An off-centre donor in a parabolic well

The confinement has ω_z = 4. In effective atomic units and without spin, H = ½p² + 8(z − 2)² − 1/r. Enclose E, the lowest level with L_z = m = 0, in the 3D continuum.

Bounds, including intermediate ones, are rounded outwards (lower ones down, upper ones up), and each ε up to which W ≥ 0 is proved is rounded down. Gaps and percentages come from the printed numbers.

Expanded, H = H₀ − 1/r with H₀ = ½p² + 8z² − 32z + 32. Its spectrum in the sector starts at E₀ = 0.5·4 = 2.

Dropping the harmonic terms leaves the Coulomb level n = 1, so E ≥ −1/2. Giving 0.285p² to the attraction puts its level n = 1 at −0.5/0.57. Then H₀ − 0.285p² starts at 2·√0.43 ≥ 1.3114. Together, E ≥ 0.4342. From above, the trial function e^(−λr) with nℓ = 1s has ⟨H⟩ = 0.5λ² − λ + 32 + 8/λ², and λ = 2.3 gives E ≤ 33.8573.

To prove E ≥ ε, show that H − ε has no negative eigenvalue. For a share t of the kinetic energy, write H − ε = [t(p² + λ²)/2 − 1/r] + W. The bracket is diagonal in the Sturmians, which are Coulomb functions with the common exponent λ and ⟨1/r⟩ = 1. Its entries are tλn − 1, with n = radial nodes + ℓ + 1, so only the first few are negative. If W ≥ 0, then W ≥ WP(PWP)⁻¹PW for any projector P (Aronszajn), and with P on a few Sturmians that leaves a finite matrix. For one function φ, with w = ⟨s, Wφ⟩ on each Sturmian s, the determinant changes sign, so that one negative eigenvalue is lifted, if ⟨φ, Wφ⟩ + Σw²/(tλn − 1) < 0. Sturmians left out of a table have w = 0.

Take t = 0.34, λ = 2 and ε = 0.94. Then H₀ − 0.17p² starts at 2·√0.66 ≥ 1.6248. That is at least ε + tλ²/2 = 1.62, so W ≥ 0. For the single Sturmian φ with nℓ = 1s,
  Wφ = [1.32/r + 29.06 + 8z² − 32z]φ.
The table has each operator's element between s and φ at λ = 1. By scaling, w is their sum with the weights 29.06/2 = 14.53, 8/2³ = 1 and −32/2² = −8, plus 1.32 for s = φ.
s (nℓ) | overlap | z² | z | w | tλn − 1 | w²/(tλn − 1)
1s | 1 | 1 | 0 | 16.85 | −0.32 | −887.3
2s | −√2/2 | −3√2/2 | 0 | −12.40 | 0.36 | 427.1
2p | 0 | 0 | √2 | −11.31 | 0.36 | 355.3
3s | 0 | √3 | 0 | 1.732 | 1.04 | 2.884
3p | 0 | 0 | −√2/2 | 5.657 | 1.04 | 30.77
3d | 0 | √6 | 0 | 2.449 | 1.04 | 5.767
4s | 0 | −1/2 | 0 | −0.5000 | 1.72 | 0.15
4d | 0 | −1 | 0 | −1.000 | 1.72 | 0.5814
The last column and ⟨φ, Wφ⟩ = 16.85 add up to −48 < 0. That lifts the bracket's only negative entry, so E ≥ 0.94.

Now P takes all Sturmians with n ≤ N. The upper bound is Rayleigh–Ritz's in the same shells, with its own λ, and both are checked in interval arithmetic.
N | functions | λ | t | lower | upper | gap/binding | seconds, given λ
1 | 1 | 2 | 0.34 | 0.9 | 34 | 120 | 0.01
2 | 3 | 2.1 | 0.23 | 1.2 | 13 | 43 | 0.01
3 | 6 | 2.3 | 0.15 | 1.44 | 5.5 | 15 | 0.01
5 | 15 | 2.3 | 0.112 | 1.57 | 2.9 | 4.9 | 0.01
7 | 28 | 2.3 | 0.11 | 1.59 | 2.21 | 2.3 | 0.01
10 | 55 | 2.3 | 0.1 | 1.632 | 1.91 | 1.0 | 0.02
14 | 105 | 4 | 0.038 | 1.657 | 1.778 | 0.44 | 0.03
20 | 210 | 5 | 0.0224 | 1.695 | 1.738 | 0.16 | 0.1
28 | 406 | 5 | 0.0208 | 1.7176 | 1.7285 | 0.040 | 0.5
36 | 666 | 5 | 0.0204 | 1.7244 | 1.7270 | 0.0095 | 2
The binding energy obeys 0.2730 ≤ E₀ − E ≤ 0.2756, and relative gaps use its lower end. The earlier lower bounds fall short of the best upper one by 816% (free atom), 474% (shared kinetic energy) and 288% (one-function projection).

Keeping only the lowest angular momenta, at N = 20 and the same λ, with t searched afresh:
max ℓ | its weight in ψ at N = 36 (uncertified) | lower | upper
0 | 0.2404 | 0.5 | 34
1 | 0.3353 | 1.08 | 9.7
2 | 0.1285 | 1.29 | 3.6
3 | 0.0893 | 1.44 | 2.39
4 | 0.0739 | 1.52 | 2.12

At N = 20 and λ = 5, a small t leaves more Sturmians with tλn < 1, and a large t makes W ≥ 0 fail sooner:
t | 1/(tλ) | W ≥ 0 is proved up to ε = | lower
0.002 | 100 | 1.9729 | none found
0.006 | 33.3 | 1.9189 | none found
0.01 | 20.0 | 1.8649 | −3.5
0.0224 | 8.93 | 1.6974 | 1.695
0.044 | 4.55 | 1.4055 | 1.405

The best Ritz function's moments (uncertified), with the first trial's in brackets, are ⟨1/r⟩ ≈ 0.351 (2.30), ⟨x² + y²⟩ ≈ 6.76 (0.378), ⟨z²⟩ ≈ 4.10 (0.189) and ⟨z⟩ ≈ 1.99 (0).

Varying the offset, which leaves E₀ the same:
offset | binding at least | at most
0.2 | 0.91338 | 0.91340
1.2 | 0.3986 | 0.4004
2 | 0.2730 | 0.2756